Bound states of a waveguide junction with four leads

· · A · ·
← B C D →
· ↓ · ↓ ·

A to D are unit squares. Each arrow continues its row or column to infinity. With hard walls, bound the eigenvalues λₙ of −∇² below the continuum.

Bounds are rounded outwards (lower ones down, upper ones up). Gaps and binding energies come from the printed numbers.

The leads are 1 wide, so the continuum's edge is π² = 9.869604. Cutting off the leads and separating these pieces, with Neumann conditions on all sides that aren't entirely wall, can only lower any level that lies below the edge:

piece | size | hard on | levels/π²
A | 1×1 | left, right, top | too high: 1 + (1/2)² = 5/4
B, D | 1×1 | top | 0 + (1/2)² = 1/4; too high: 1 + (1/2)² = 5/4
C | 1×1 | bottom | 0 + (1/2)² = 1/4; too high: 1 + (1/2)² = 5/4

With three values below 1, at most three levels lie there. Hard walls around BCD give 10/9, too high to show binding.

Cut each lead off. A hard wall at the cut raises the levels. A Robin wall with the coefficient κ = √(t − ε), where t is that lead's threshold, can only lower any level that lies below the energy ε. With ε at the edge, finite elements (Lehmann–Goerisch from below, Ritz from above) bracket the count:

lead kept, in widths | Robin levels ≥ | hard levels ≤ | count | time
0 | 3.870, 4.105, 8.809, 15.40 | 8.166, 13.93 | 1 to 3 | 0.3 s
1/2 | 6.715, 7.624, 9.675, 12.91 | 7.245, 9.112, 11.17 | 2 to 3 | 0.5 s
3/2 | 6.961, 8.106, 9.739, 10.56 | 6.980, 8.200, 10.07 | 2 to 3 | 0.4 s

Putting ε at each level gives the lower bounds below, and trial tails that decay at the rate κ give the upper ones. Binding is the edge minus the upper bound.

n | κ | lower | upper | binding/edge | gap/binding
1 | 1.702 | 6.96987 | 6.97020 | 29.4% | 0.011%
2 | 1.31 | 8.15027 | 8.15051 | 17.4% | 0.014%
3 | 0.2561 | 9.80358 | 9.80395 | 0.67% | 0.56%

So exactly three levels lie below the edge, and the hard walls miss one. The maps give the trial probabilities in percent (uncertified), with the sign of ψ, or ± where both signs matter.

n = 1, with 13% in the leads:
 ·  6  ·
22 37 22

n = 2, with 34% in the leads:
  ·  <1   ·
+31  ±4 −31

n = 3, with 61% in the leads:
  ·  +8   ·
 ±6 +19  ±6